Two proposed lower bounds for one electron and charges 3/4 and 1/2 at R = 5.6

In atomic units and in the continuum, h = −∇²/2 − 3/(4r₁) − 1/(2r₂), with the centres fixed 5.6 apart. E is its lowest level.
Test these claims.
(a) The first atom has at least −9/32, and by Newton's theorem its cloud feels at most (1/2)/5.6 from the other centre, so E ≥ −9/32 − (1/2)/5.6.
(b) The 1s orbital of the first centre is that atom's exact ground state, so perturbing it to first order gives E ≥ −9/32 − (1/2)·(1 − 5.2·e^(−8.4))/5.6.

Final and intermediate bounds are rounded outwards (lower ones down, upper ones up) unless marked otherwise, with their coefficients and those of P rounded in the safe direction. The gap comes from the printed bounds.

1. A bound that holds. Put ξ = (r₁ + r₂)/5.6, η = (r₂ − r₁)/5.6, x = (1 − η)/2 and ψ = (ξ + c)^σ·e^(βη − pξ)P(x), with σ = 7/(2p) − 1. Then hψ/ψ + 2p²/5.6² = (GP/P − f)/(2r₁r₂), where y = 1/(ξ + c),
f = σ[2pc + σ + 1 − 2(p(c² − 1) + cσ)y + (σ − 1)(c² − 1)y²] and GP = x(1 − x)(4(p² − β²)P + 4βP′ − P″) + (1 − 2x)((2β − 1.4)P − P′).
By Barta's inequality, P > 0 and GP ≥ P·max f prove that h is at least −2p²/R², with R the distance between the centres. P comes from the power series, and a polynomial is nonnegative on [0, 1] if its coefficients' running sums are.
At p = 2.47, σ = 7/4.94 − 1 ≈ 0.41700, and c = 0.9 gives f ≤ 2.445 + 0.079y + 0.047y² ≤ 2.500 for 0 < y ≤ 1/1.9.
With β = 1.5, P = 1 − 0.9x + 1.4x² + 0.3x³ + 1.4x⁴ + 1.5x⁵ + 1.8x⁶ has GP − 2.500P = 0.2136x + 0.25316x² + 0.47828x³ − 0.46396x⁴ + 2.71396x⁵ + 90.52036x⁶ − 65.93892x⁷ − 27.72648x⁸, with running sums 0, 0.2136, 0.46676, 0.94504, 0.48108, 3.19504, 93.7154, 27.77648, 0.05.
So E ≥ −2·2.47²/5.6² ≥ −0.3891.

2. A trial state. Take e^(−2.23ξ)Y with Y = 1 + 1.4η + 1.6η² + 1.3η³ + 0.7η⁴. The volume element is (ξ² − η²)dξ dη. So for charges Z₁ and Z₂ and a decay rate w in ξ, ⟨h⟩ = 2⟨w²(ξ² − 1) + (1 − η²)Y′²/Y² − R(Z₁ + Z₂)ξ − R(Z₁ − Z₂)η⟩/(R²⟨ξ² − η²⟩), with separate averages over ξ and η. The weight e^(−4.46ξ) on ξ > 1 gives ⟨ξ⟩ = 273/223 and ⟨ξ²⟩ = 77029/49729. Also
Y² = 1 + 2.8η + 5.16η² + 7.08η³ + 7.6η⁴ + 6.12η⁵ + 3.93η⁶ + 1.82η⁷ + 0.49η⁸ and (1 − η²)Y′² = 1.96 + 8.96η + 19.2η² + 23.84η³ + 11.97η⁴ − 10.96η⁵ − 25.29η⁶ − 21.84η⁷ − 7.84η⁸.
The weight Y² has mean 7648/1575 on |η| < 1, and gives ⟨η⟩ = 53957/76480, ⟨η²⟩ ≈ 0.60386 and ⟨(1 − η²)Y′²/Y²⟩ = 98753/76480. So
⟨h⟩ ≈ 2(2.23²·0.549 + 1.2912 − 7·1.2242 − 1.4·0.70550)/(5.6²(1.5490 − 0.60386)), and ⟨h⟩ ≤ −0.3735.

3. The claims.
(a) comes to −0.3706 (rounded down), and is false: the trial state lies at least 0.0029 below it. Newton's theorem needs a spherical cloud, and the electron can move towards the other centre.
(b) comes to −0.3705 (rounded down), and is false: the trial state lies at least 0.003 below it. E is concave in the second charge, so its tangent is an upper bound.

Result: −0.3891 ≤ E ≤ −0.3735. The gap is 4.2% of the trial state's total binding, 0.3735.